Sturmian bounds for BeH₃⁶⁺ as an uneven chain

Nuclei 1–4, of charges 1, 1, 1, 4, are fixed on the z axis at 0, 0.75, 1.25 and 2.25. An electron in ℝ³, at distances r₁, …, r₄ from them, has H = −½Δ − 1/r₁ − 1/r₂ − 1/r₃ − 4/r₄ in atomic units. We enclose its ground energy E.

Bounds are rounded outwards (lower ones down, upper ones up), and the ratios Mv/v up for E's lower bound and down for its upper one. Gaps and percentages of −E come from the printed bounds.

The point group is C∞v, and no two sites are equivalent. The table gives the distances Rᵢⱼ, the potential of the other charges Zⱼ, and ⟨H⟩ (rounded up) in each nucleus's own 1s orbital. Distances, overlaps and matrices are shown rounded, but used unrounded.
site | to 1 | to 2 | to 3 | to 4 | Σ Zⱼ/Rᵢⱼ | 1s energy
1 | 0 | 0.75 | 1.25 | 2.25 | 3.91 | −3.67
2 | 0.75 | 0 | 0.5 | 1.5 | 6.00 | −4.54
3 | 1.25 | 0.5 | 0 | 1 | 6.80 | −4.96
4 | 2.25 | 1.5 | 1 | 0 | 2.11 | −10.1
Site 4 gives E ≤ −10.1, and merging all 7 units of charge gives E ≥ −24.5.

In the inner product of −½Δ + k²/2, k/rᵢ = Σₙ Pᵢₙ/n, where Pᵢₙ projects on the n² Sturmians of shell n about site i (hydrogen orbitals, all with exponent k). So H ≥ −k²/2 exactly when K = Σ ZᵢPᵢₙ/n is at most k (Birman–Schwinger). Past shell N, replacing 1/n by 1/(N+1) raises K and gives a lower bound on E, while replacing it by 0 gives an upper bound. As Σₙ Pᵢₙ = 1, either leaves a finite matrix.

For N = 1, K ≤ 3.5 + ½Σ ZᵢPᵢ₁, and that sum's nonzero eigenvalues are those of Mᵢⱼ = S(Rᵢⱼ)Zⱼ, with the overlap S(R) = (1+kR)e^(−kR). For a positive v, the top one lies between the least and greatest (Mv)ᵢ/vᵢ (Collatz–Wielandt). At k = 5.6, S(0.5) = 0.231, S(0.75) = 0.078, S(1) = 0.024, S(1.25) = 0.0073, S(1.5) = 0.0021 and the rest are under 0.0005. Here are M and a v:
M | 1 | 2 | 3 | 4 | v | Mv/v
1 | 1 | 0.078 | 0.007 | <0.001 | 1 | 1.086
2 | 0.078 | 1 | 0.231 | 0.008 | 1 | 1.318
3 | 0.007 | 0.231 | 1 | 0.098 | 1 | 1.336
4 | <0.001 | 0.002 | 0.024 | 4 | 1 | 4.027
So K ≤ 3.5 + 4.027/2 ≤ 5.6, and E ≥ −15.68.
For the upper bound, K ≥ Σ ZᵢPᵢ₁. At k = 4, S(0.5) = 0.406, S(0.75) = 0.199, S(1) = 0.092, S(1.25) = 0.040, S(1.5) = 0.017 and S(2.25) = 0.0012. Here are M and a v:
M | 1 | 2 | 3 | 4 | v | Mv/v
1 | 1 | 0.199 | 0.040 | 0.005 | 0 | –
2 | 0.199 | 1 | 0.406 | 0.069 | 0 | –
3 | 0.040 | 0.406 | 1 | 0.366 | 1 | 4.296
4 | 0.001 | 0.017 | 0.092 | 4 | 9 | 4.010
So K reaches 4.010 ≥ 4, and E ≤ −8.

More shells, with k tuned, give these bounds in interval arithmetic. Only functions invariant under C∞v are needed, as the ground state is positive.
N | functions | tail 7/(N+1) | lower | upper | gap/(−E) | time
1 | 4 | 7/2 | −15.2 | −8.0 | 71% | 20 ms
2 | 12 | 7/3 | −12.6 | −8.2 | 44% | 20 ms
3 | 24 | 7/4 | −11.5 | −8.7 | 28% | 20 ms
4 | 40 | 7/5 | −11.0 | −9.1 | 19% | 30 ms
6 | 84 | 1 | −10.46 | −9.64 | 8.1% | 30 ms
8 | 144 | 7/9 | −10.31 | −9.88 | 4.3% | 50 ms
12 | 312 | 7/13 | −10.21 | −10.04 | 1.7% | 0.1 s
16 | 544 | 7/17 | −10.172 | −10.091 | 0.80% | 0.4 s
20 | 840 | 1/3 | −10.159 | −10.112 | 0.46% | 0.9 s
From N = 12 to 20 the gap falls like N^−2.5. The upper bound passes site 4's −10.1 by N = 20. An uncertified Ritz calculation in 226 Gaussians gives −10.140.

A cut only misprices the weight beyond it. Here, uncertified, are the N = 20 trial state's weights ⟨Pᵢₙ⟩ in percent, the Gaussians' ⟨1/rᵢ⟩ = −∂E/∂Zᵢ, and the same derivative of the N = 2 lower bound.
site | n=1 | 2 | 3 | 4 | 5 | 6 | 7 | 8 | 9 | n>9 | ⟨1/rᵢ⟩ | at N=2
1 | <0.1 | <0.1 | 0.2 | 1.6 | 6.4 | 14.1 | 16.0 | 10.3 | 8.1 | 43.3 | 0.452 | 1.65
2 | 0.1 | 1.1 | 6.1 | 17.3 | 21.4 | 12.0 | 8.7 | 5.8 | 4.6 | 22.9 | 0.686 | 1.65
3 | 1.5 | 9.6 | 26.2 | 23.2 | 10.1 | 7.3 | 4.4 | 3.2 | 2.4 | 12.1 | 1.04 | 1.69
4 | 97.9 | 1.9 | 0.2 | <0.1 | <0.1 | <0.1 | <0.1 | <0.1 | <0.1 | <0.1 | 3.97 | 4.96
So ⟨−½Δ⟩ ≈ −10.14 + 0.452 + 0.686 + 1.04 + 4×3.97 ≈ 7.9. Cutting only some sites from 20 shells to 2 drops the lower bound from −10.16 to −11.09 for {1} (9.2% of −E), −10.88 for {2} (7.1%), −10.60 for {3} (4.4%) and −10.16 for {4} (the same to these digits).

Multiplying every length by t, at N = 20, with the nuclear repulsion U ≥ 12.57/t:
t | E | gap/(−E) | E + U at least
0.25 | [−15.9877, −15.9835] | 0.026% | 34.2
0.5 | [−12.413, −12.400] | 0.10% | 12.7
0.75 | [−10.906, −10.878] | 0.26% | 5.85
1 | [−10.159, −10.112] | 0.46% | 2.41
1.25 | [−9.728, −9.659] | 0.71% | 0.328
1.5 | [−9.450, −9.357] | 0.99% | −1.07
2 | [−9.12, −8.97] | 1.7% | −2.84
E rises with t (Lieb–Simon), so each row's lower bound holds out to the next, starting from −24.5 at t = 0. That keeps E + U above Be³⁺'s −8 for all t ≤ 2.